Bound states of a network with two attractive vertices and one lead

The wires are AB, BC, DE, GJ of length 1; AH, AI, DF, EG, FH, GI of length 2; CD of length 3. A half-infinite lead starts at H. A continuous ψ has the energy ∫ψ′² + Σαψ(vertex)², with α = −1/2 at C and F; α = 0 at G; α = 1 at A, B, E and J; α = 2 at D and H; α = 3 at I. Count the levels λ = −κ² below the continuum, and bound them.

Bounds on λ and κ are rounded outwards (lower ones down, upper ones up).

For given vertex values, named after the vertices, the least energy is approached with ψ linear on the wires and nearly constant on the leads:

3A² + 3B² + 5C²/6 + 23D²/6 + 5E²/2 + F²/2 + 2G² + 3H² + 4I² + 2J² − 2AB − AH − AI − 2BC − 2CD/3 − 2DE − DF − EG − FH − GI − 2GJ
= 2(J − G/2)² + 3(B − A/3 − C/3)² + (1/2)(C − 2A/3 − 2D/3)² + (5/2)(E − 2D/5 − G/5)² + (1/2)(F − D − H)² + (7/5)(G − D/7 − 5I/14)² + (5/2)(H − A/5 − D/5)² + (211/90)(A − 29D/211 − 45I/211)² + (3749/1477)(D − 9I/163)² + (2417/652)I².

No square is negative, so nothing lies below zero.

Cutting every wire at its midpoint lowers all levels, and forcing ψ = 0 at a vertex's neighbours raises the lowest. Either way, each attractive vertex is left at the centre of a star, whose κ solves one equation.

vertex | cut star | pinned star
C | κ[tanh(κ/2) + tanh(3κ/2)] = 1/2, κ ≤ 0.538 | unbound: Σ1/ℓ = 4/3 ≥ 1/2
F | κ[2 tanh(κ)] = 1/2, κ ≤ 0.522 | unbound: Σ1/ℓ = 1 ≥ 1/2

So the stars only exclude levels below −0.290.

With R the inverse of the zero-energy form's matrix, changing one α by −1/Rᵥᵥ makes that form singular, and a level passes through zero.

vertex | α | Rᵥᵥ | the count becomes
A | 1 | 0.4471 | 1 for α < about −1.24
B | 1 | 0.7272 | 1 for α < about −0.375
C | −1/2 | 2.425 | 1 for α < about −0.912
D | 2 | 0.3948 | 1 for α < about −0.533
E | 1 | 0.50337 | 1 for α < about −0.987
F | −1/2 | 3.014 | 1 for α < about −0.832
G | 0 | 0.7583 | 1 for α < about −1.32
H | 2 | 0.4383 | 1 for α < about −0.282
I | 3 | 652/2417 | 1 for α < −461/652 ≈ −0.707
J | 1 | 0.6896 | 1 for α < about −0.450